Band bottom of a simple cubic array of quantum dots with space group Pm3̄m

A particle in the infinite continuum has H = −∇²/(4π²) + V. The cell is spanned by perpendicular vectors of length 1. With centres in fractional coordinates, V = −0.6 in a ball of radius 0.42 centred at (0, 0, 0); and V = 0 elsewhere. Bound its least energy E₀.

Bounds are rounded outwards (lower ones down, upper ones up), and each term in a sum's upper bound is rounded up. Percentage widths come from the printed numbers.

The balls fill f = (4π/3)×0.42³ ≈ 0.310339 of the cell. So ⟨V⟩ ≈ −0.186203, its variance is σ² ≈ 0.07705, and −0.6 ≤ E₀ ≤ −0.1862. Wave vectors are listed in the reciprocal basis, so exp(2πi G·r) is periodic for integers G = (h, j, l), and |G|² = h² + j² + l². The ground state is periodic, and every wave but the constant has kinetic energy t = |G|² ≥ 1. Temple's bound is ⟨V⟩ − σ²/(1 − 0.6 − ⟨V⟩) ≥ −0.318. Capping all those t at 1 lowers H to 1 + V minus the projector on the constant. So E is a lower bound if 1 + V − E is positive, with harmonic mean at least 1. At E = −0.2757 that mean is 1/(0.310339/0.6757 + 0.689661/1.2757) ≈ 1.00010.

The Fourier coefficients are V(G) = V f F S, where F = 3(sin x − x cos x)/x³ at x = 2π|G| × radius, and S is the mean of exp(−2πi G·r) over the centres. Let w sum |V(G)|² over a set of equivalent G, so that by Parseval the w total σ². Off the constant, H ≥ t − 0.6, so by the Schur complement any E below 0.4 with Σ w/(t − 0.6 − E) ≤ ⟨V⟩ − E is a lower bound. Try E = −0.261, with F and w calculated from unrounded values:

G | count | t | x | F | S | w | w/(t − 0.339) ≤
(1, 0, 0) | 6 | 1 | 2.64 | 0.456 | 1 | 0.043284 | 0.06549
(1, 1, 0) | 12 | 2 | 3.73 | 0.147 | 1 | 0.0089658 | 0.00540
(1, 1, 1) | 8 | 3 | 4.57 | −0.011 | 1 | 3.26×10⁻⁵ | 0.00002
(2, 0, 0) | 6 | 4 | 5.28 | −0.075 | 1 | 0.001168 | 0.00032
(2, 1, 0) | 24 | 5 | 5.90 | −0.085 | 1 | 0.0060665 | 0.00131
(2, 1, 1) | 24 | 6 | 6.46 | −0.069 | 1 | 0.0039192 | 0.00070
(2, 2, 0) | 12 | 8 | 7.46 | −0.014 | 1 | 7.920×10⁻⁵ | 0.00002
(3, 0, 0) | 6 | 9 | 7.92 | 0.009 | 1 | 1.70×10⁻⁵ | 0.00001
(2, 2, 1) | 24 | 9 | 7.92 | 0.009 | 1 | 6.80×10⁻⁵ | 0.00001

The remaining 0.01345, or 17% of σ², has t ≥ 10 and adds at most 0.00140. The total, 0.07468, is under ⟨V⟩ − E ≥ 0.07479, so E₀ ≥ −0.261, which beats −0.2757.

In real space, cut out a ball of radius 0.5 around each dot, with a free (Neumann) wall, which can only lower the energy. These don't overlap, and H ≥ 0 between them. At E = −0.3773 the radial solution sin(qr)/r has q ≈ 2.965, no node, and u′/u ≈ −1.380 at r = 0.42. The outer solution, with decay rate 3.859 and no slope at the wall, has the lower value −1.381 there. Joined, they make a positive u with Hu ≥ Eu, so E₀ ≥ −0.3773, which is no better than −0.261.

Now keep all waves below t = Λ, and write [g] for a function's matrix in them. Schur's bound subtracts ([V²] − [V]²)/(Λ − 0.6 − E) from [V]. Capping the kinetic energy at Λ replaces [V] by [1/(Λ + V − E)]⁻¹ − Λ + E, since a positive g is at least [1/g]⁻¹. Either way, E is a lower bound if t plus that matrix has no eigenvalue below E.

waves | Λ | Ritz (upper) | Schur | capped | width/(⟨V⟩ − E₀) | time
1 | 1 | −0.186 | −0.297 | −0.276 | 158% | 2 ms
19 | 3 | −0.2406 | −0.2504 | −0.2496 | 16% | 3 ms
57 | 6 | −0.2419 | −0.2455 | −0.2453 | 6.0% | 8 ms
147 | 11 | −0.2428 | −0.2442 | −0.2442 | 2.5% | 26 ms
389 | 21 | −0.24315 | −0.24365 | −0.24364 | 0.86% | 0.2 s
1021 | 40 | −0.24327 | −0.24345 | −0.24345 | 0.32% | 2.5 s

So −0.24345 ≤ E₀ ≤ −0.24327. The table's percentages take ⟨V⟩ − E₀ as 0.057067. From 147 waves on, the width falls about as Λ^−1.6. The Ritz state has kinetic energy 0.062, and 51% of its weight in the balls, which fill 31%.

Second-order perturbation theory has Σw/t ≈ 0.043284 + 0.004483 + 0.000011 + 0.000292 + 0.001213 + 0.000653 + 0.000010 + 0.000002 + 0.000008, plus at most 0.00135. Its energy, in [−0.2376, −0.2361], is provably too high.

At other strengths:

V scaled by | ⟨V⟩ | capped, one wave | E₀ from 389 waves
−1 | 0.1862 | 0.1263 | [0.14363, 0.14400]
0.25 | −0.0466 | −0.0517 | [−0.04985, −0.04981]
1 | −0.1862 | −0.2757 | [−0.24364, −0.24315]
4 | −0.7448 | −1.8113 | [−1.5751, −1.5701]